Stretching zero-point energy of formyl iodide

Consider the 3 bonds of formyl iodide (SMILES O=CI), leaving out all other motion: 1 is C–O (1.176 Å, a = 2.29 Å⁻¹); 2 is C–I (2.185 Å, a = 1.42 Å⁻¹); 3 is C–H (1.097 Å, a = 2.02 Å⁻¹). With Δrᵢ a bond's extension and aᵢ its Morse parameter, let xᵢ = aᵢΔrᵢ ∈ ℝ, pᵢ = −i∂/∂xᵢ and yᵢ = 1 − exp(−xᵢ). Wilson's kinetic matrix and B3LYP/def2-TZVPP force constants, rounded and without couplings under 0.4%, give symmetric matrices g and f. In cm⁻¹, H = p·gp + y·fy, with

p·gp = 12.9p₁² + 3.1p₂² + 74p₃² − 5.1p₁p₂ − 7.7p₁p₃ − 2.7p₂p₃,
y·fy = 71300y₁² + 21100y₂² + 30700y₃² + 14000y₁y₂ + 4300y₁y₃ + 1100y₂y₃.

Bound its lowest eigenvalue E. All claims are about this model, not about experiment.

Bounds, including any figure marked "at least", are rounded outwards (lower ones down, upper ones up); within lower bounds, ε and d·η/2 are rounded up, and the bonds' energies down, while the full N is shrunk slightly. The percentages below come from the printed numbers.

Uncoupled, each bond would be a Morse oscillator with energy √(gᵢᵢfᵢᵢ) − gᵢᵢ/4, in all 955.821 + 254.979 + 1488.749 = 2699.549. Since |2gᵢⱼpᵢpⱼ| ≤ ε(gᵢᵢpᵢ² + gⱼⱼpⱼ²) for ε = |gᵢⱼ|/√(gᵢᵢgⱼⱼ), and likewise for f, paying for the cross terms leaves the shares (0.471, 0.506, 0.785) of the gᵢᵢ and (0.773, 0.797, 0.932) of the fᵢᵢ. So E ≥ 577.16 + 162.02 + 1274.69 = 2013.87, and with one quantum in bond 2 the next level is at least 2335.56.

Completing a square with any vector field F(x) gives p·gp ≥ div F − F·g⁻¹F. Take F = N(y − η) for a matrix N with diagonal d, so that div F = Σdᵢ(1 − yᵢ), and put η = f⁻¹d/2. What remains is a quadratic form, and

E ≥ tr N − d·η/2 whenever f − Nᵀg⁻¹N ⪰ 0.

For N = diag(781.7, 162.2, 1403.6) that matrix has the pivots 12900, 9870, 4.33, and E ≥ 2347.5 − 17.75. The choice N = √(gf) makes the matrix vanish. Its trace is half the sum of the harmonic frequencies 461.3, 1874.7, 3014.2, which before their rounding is at least 2675.14. It has d = (946.48, 225.12, 1503.54) and η = (0.00563, 0.00284, 0.0240), whose unrounded values give d·η/2 ≤ 21.06. A rounded version that passes the test exactly is N = [946.47, 29.1, −37.15; −140.42, 225.12, −29.18; −51.4, −7.66, 1503.54], which gives 2654.07.

From above, take the product of exp(−bᵢ(1 − mᵢ)xᵢ + bᵢyᵢ), with b = (74.34, 82.5, 20.37) and means ⟨y⟩ = m = (0.00565, 0.00356, 0.0241). Its energy is 1339.73 (kinetic) + 1339.67 (variances) + 21.34 (m·fm). Ritz's method multiplies it by polynomials in y. Each distance below is to the best opposite bound, 2654.08 or 2654.20, relative to the anharmonic correction 21.06.

method | bound | distance | time
N diagonal | ≥ 2329.75 | 1540% | 20 ms
N full (9 entries) | ≥ 2654.08 | 0.57% | 4 ms
degree 0 (1 function) | ≤ 2700.8 | 222% | 20 ms
degree 2 (10 functions) | ≤ 2656.3 | 11% | 20 ms
degree 4 (35 functions) | ≤ 2654.31 | 1.1% | 20 ms
degree 6 (84 functions) | ≤ 2654.21 | 0.62% | 20 ms
degree 8 (165 functions) | ≤ 2654.20 | 0.57% | 30 ms

Temple's inequality cannot start, since 2335.56 is 319 below the trial energy. So 2654.08 ≤ E ≤ 2654.20 for formyl iodide, and the uncoupled value is too high by at least 45.

Forcing some entries of N to zero, and maximizing its trace again, shows what the 3 kinds of pair with the largest |NᵢⱼNⱼᵢ| are worth; the loss is the fall in the lower bound. Couplings are relative to the geometric mean of the diagonal, and the correlation of the y's is the Ritz state's.

pairs | bonds | in g | in f | correlation | loss
(1,2) | C–O, C–I | −0.403 | 0.180 | −0.244 | 140
(1,3) | C–O, C–H | −0.125 | 0.046 | −0.081 | 82
(2,3) | C–I, C–H | −0.089 | 0.022 | −0.040 | 46

For other masses, recalculate the full N, and the Ritz value at degree 8 with b and m adapted to the new g. A deuteron on bond 3 makes g₃₃ = 39.9 and 2256.36 ≤ E ≤ 2256.49.

Gaps and ratios use the printed bounds unless stated. Intermediate decimals and uncertified values are each rounded from full precision. The final lower bound is that of the full N, kept to eight decimals. The rounded N that is printed proves less.